Weighted clusters for the spin-1/2 Heisenberg model in a field on the J₁–J₂ pyrochlore lattice, J = (1, 0.2), h = 4

Spins 1/2 sit on the infinite J₁–J₂ pyrochlore lattice. Its 3D cell has four sites (A1 to A4), and A2(0,0,1) is A2 shifted by (0,0,1) cells. Each cell's 36 bonds form two symmetry classes:
class 1, J₁ = 1: A1–A2, A1–A2(0,0,1), A1–A3, A1–A3(1,0,0), A1–A4, A1–A4(0,1,0), A2–A3(1,0,0), A2–A3(0,0,−1), A2–A4(0,1,0), A2–A4(0,0,−1), A3–A4, A3–A4(−1,1,0) (first neighbours, making a connected net)
class 2, J₂ = 0.2: A1–A2(−1,0,0), A1–A2(0,−1,0), A1–A2(1,0,1), A1–A2(0,1,1), A1–A3(0,1,0), A1–A3(0,0,−1), A1–A3(1,−1,0), A1–A3(1,0,1), A1–A4(1,0,0), A1–A4(0,0,−1), A1–A4(−1,1,0), A1–A4(0,1,1), A2–A3, A2–A3(0,1,0), A2–A3(1,0,−1), A2–A3(1,−1,−1), A2–A4, A2–A4(1,0,0), A2–A4(0,1,−1), A2–A4(−1,1,−1), A3–A4(−1,0,0), A3–A4(0,1,0), A3–A4(−1,0,−1), A3–A4(0,1,1) (second neighbours, making a connected net)
H = Σ J Sᵢ·Sⱼ − h Σ Sᶻᵢ counts each bond once, with h = 4 and ħ = 1. Bound the ground-state energy per site, e.

Bounds are rounded outwards (lower ones down, upper ones up), and a tiny safety margin can shift even round values. Unless stated otherwise, gaps and percentages come from the printed numbers.

Let c₁, c₂ be the means of ⟨S·S⟩ over each class and m that of ⟨Sᶻ⟩ over the sites. Then e = 3c₁ + 1.2 c₂ − 4m. Let each bond take the field (10/21)|J| from each end. One bond splits by its total Sᶻ, with levels −0.75, 0.25, −19/84, 61/84 in class 1; −0.15, 0.05, −19/420, 61/420 in class 2. Term by term, e ≥ −3 × 0.75 − 6 × 0.15 = −3.1500.

Any state bounds e from above. These repeat a unit along the given cell vectors, perhaps with commuting or disjoint gates on top, so that interval arithmetic can evaluate them on the infinite lattice.
optimized unit | repeated by | e ≤
four unentangled spins | (1,0,0) (0,1,0) (0,0,1) | −1.0642
four spins with 36 commuting gates exp(−iθSᶻSᶻ), one a bond, in local axes | (1,0,0) (0,1,0) (0,0,1) | −1.1156
one 16-site cluster | (1,0,2) (1,0,0) (1,−2,0) | −1.1062
one 16-site cluster joined by four 4-site gates | (1,1,1) (1,−1,1) (1,−1,−1) | −1.1244

For Anderson's cluster bound, spread one cell's total couplings, 12 for c₁, 4.8 for c₂ and −16 for m, over the matching terms in a cluster, to make an operator W. Averaged over its symmetry copies, ⟨W⟩ = 4e in the ground state, so e ≥ λ/4 for its lowest eigenvalue λ. The weights can be tuned, and other terms added with weights that cancel over equivalent places, since neither changes that average. These are six of 50 clusters tried with tuned weights, each the best trade-off of bound and simplicity in its size range, except V, picked as a weaker contrast:
I, a triangle with two of its 33 neighbours: A1, A2, A4, A3, A3(1,0,0)
II, A1 with six of its 18 neighbours: A1, A2, A3, A4, A2(0,0,1), A3(1,0,0), A4(0,1,0)
III, A1 with eight of its 18 neighbours: A1, A2, A3, A4, A2(0,0,1), A3(1,0,0), A4(0,1,0), A3(0,0,−1), A4(0,0,−1)
IV, a class-1 bond with ten of its 26 neighbours: A1, A2, A3(1,0,0), A4(0,1,0), A1(0,0,−1), A2(0,0,1), A3(0,1,0), A4(1,0,0), A3, A4, A3(0,0,−1), A4(0,0,−1)
V, a class-1 triangle with nine of its 31 neighbours: A1, A2, A4(0,1,0), A3, A3(0,1,0), A3(0,0,−1), A2(−1,0,0), A1(−1,1,0), A1(−1,0,−1), A2(−1,1,0), A4(−1,1,0), A4(−1,1,−1)
VI, a class-1 bond with twelve of its 26 neighbours: A1, A2, A3(1,0,0), A4(0,1,0), A1(0,0,−1), A2(0,0,1), A3, A4, A3(0,0,−1), A4(0,0,−1), A3(1,0,1), A3(1,0,−1), A4(0,1,1), A4(0,1,−1)

The table has certified lower bounds on e, with the number of free weights in brackets. The gap is from a row's best bound to the best trial state's energy, relative to that energy's magnitude, 1.1244.
cluster | sites | bonds by class | equal weights | tuned weights | added pair terms | added three-site terms | gap | seconds
I | 5 | 6+3 | −1.4001 | −1.2853 (5) | −1.2821 (11) | −1.2766 (18) | 14% | 0.2
II | 7 | 12+6 | −1.2536 | −1.2033 (2) | −1.2004 (4) | −1.1923 (7) | 6.0% | 0.5
III | 9 | 15+10 | −1.4037 | −1.1892 (18) | −1.1864 (48) | −1.1725 (163) | 4.3% | 2
IV | 12 | 20+16 | −1.4764 | −1.1712 (14) | −1.1658 (46) | −1.1544 (195) | 2.7% | 50
V | 12 | 18+24 | −1.2774 | −1.2685 (1) | −1.2669 (3) | −1.2638 (8) | 12% | 2
VI | 14 | 24+20 | −1.4170 | −1.1720 (16) | −1.1669 (50) | not run | 3.8% | 11
On IV, tuned weights close 87% of the gap from −1.4764, added pair terms 1.5% and added three-site terms 3.2%. The 9 sites of III beat the 12 of V by 0.0913.

Number the sites of IV from 1 to 12. Each row's terms share its weight evenly.
for | terms | equal weight | mean in a ground state of that W | tuned weight
c₁ | 1–2 | 0.6 | 0.193 | 1.38
c₁ | 1–3, 1–4, 2–3, 2–4 | 2.4 | −0.347 | 4
c₁ | 1–6, 2–5 | 1.2 | −0.333 | 1.33
c₁ | 1–9, 1–10, 2–11, 2–12 | 2.4 | −0.314 | 2.48
c₁ | 3–4 | 0.6 | 0.250 | 0.69
c₁ | 3–8, 4–7 | 1.2 | 0.233 | 0.41
c₁ | 5–11, 5–12, 6–9, 6–10 | 2.4 | 0.240 | 1.16
c₁ | 9–10, 11–12 | 1.2 | 0.250 | 0.55
c₂ | 1–7, 1–8, 2–7, 2–8 | 1.2 | −0.224 | 0.88
c₂ | 1–11, 1–12, 2–9, 2–10 | 1.2 | −0.246 | 1.51
c₂ | 3–5, 3–6, 4–5, 4–6 | 1.2 | 0.220 | 1.26
c₂ | 3–10, 3–12, 4–9, 4–11 | 1.2 | 0.244 | 1.15
m | 1, 2 | −8/3 | −0.353 | −6.37
m | 3, 4 | −8/3 | 0.438 | −3.86
m | 5, 6 | −8/3 | 0.470 | −1.88
m | 7, 8 | −8/3 | 0.495 | −0.51
m | 9, 10, 11, 12 | −16/3 | 0.475 | −3.38
Equal weights let m be −0.353 on site 1 but 0.495 on the equivalent site 7. Tuning gives these two terms the weights −3.2 and −0.26, and both means become 0.289 in a mixture of the tuned W's lowest states. For total Sᶻ = 0, 1, 2, 3, 4, W's lowest levels are −4.3000, −4.5891, −4.6861, −4.6861, −4.6833, and no other sector goes below the least of them. With these rounded weights, interval Cholesky factorization proves W ≥ −4.6862, so e ≥ −1.1716. The table's −1.1712 comes from a separate certificate, with the weights tuned to seven decimals.

That optimum still tells apart operators that the lattice makes equivalent. Added terms equalize the sets (a), (b) and (c) in turn, each the best of up to four tried, using five of the 32 further free weights.
set | added terms | mean just before its turn | weight
(a) | SˣSˣ + SʸSʸ on 1–5, 2–6 | 0.049 | −0.941
(a) | SˣSˣ + SʸSʸ on 3–7, 4–8 | 0.073 | −0.177
(a) | SˣSˣ + SʸSʸ on 3–9, 3–11, 4–10, 4–12 | 0.081 | 1.118
(b) | Sᶻ₂Sᶻ₆, Sᶻ₁Sᶻ₅ | 0.153 | −0.68
(b) | Sᶻ₄Sᶻ₈, Sᶻ₃Sᶻ₇ | 0.161 | −0.099
(b) | Sᶻ₃Sᶻ₉, Sᶻ₄Sᶻ₁₀, Sᶻ₃Sᶻ₁₁, Sᶻ₄Sᶻ₁₂ | 0.166 | 0.779
(c) | SˣSˣ + SʸSʸ on 5–7, 5–8, 6–7, 6–8 | −0.019 | −0.161
(c) | SˣSˣ + SʸSʸ on 9–12, 10–11 | 0.021 | 0.161
The 17 earlier weights are now 1.351, 3.889, 1.279, 2.847, 0.591, 0.238, 1.235, 0.57, 0.696, 1.639, 1.115, 1.35, −6.404, −3.622, −1.832, −0.381, −3.761. With this rounding, W ≥ −4.6725, so e ≥ −1.1682, a gain of 0.0034. With unrounded weights, the three steps bring 41%, 31% and 28% of the gain. The table's −1.1658 comes from a separate certificate, with all 46 free weights tuned to seven decimals.

The best lower bound is the table's entry for IV with added three-site terms, whose certificate isn't printed. So −1.1544 ≤ e ≤ −1.1244, which is 0.0602 to 0.0902 below the unentangled state's −1.0642.
uncertified mean | optimum of cluster IV | best trial state | difference × coefficient in e
c₁ | −0.0034 | 0.0014 | 0.0144
c₂ | 0.0437 | 0.0511 | 0.0089
m | 0.2991 | 0.2975 | 0.0064
The last column adds up to 0.0297, which differs from cluster IV's gap of 0.0300 owing to rounding.

Retuning cluster IV, without added terms, at other values of h gives these bounds, beside its uncertified means:
h | e ≥ | c₁ | c₂ | m
1 | −0.6398 | −0.16 | −0.09 | 0.07
2 | −0.7366 | −0.13 | −0.07 | 0.13
3 | −0.9154 | −0.06 | −0.02 | 0.23
5 | −1.5046 | 0.09 | 0.10 | 0.38
6 | −1.9501 | 0.25 | 0.25 | 0.50
8 | −2.9501 | 0.25 | 0.25 | 0.50
Used as a trial state at another h, the original ground state has energy e + (−m)(h − 4), which can't be below that row's bound. Since e ≤ −1.1244, h = 5 gives m ≤ (−1.5046 + 1.1244)/(−1) ≤ 0.381 and h = 3 gives m ≥ (−0.9154 + 1.1244)/1 ≥ 0.209.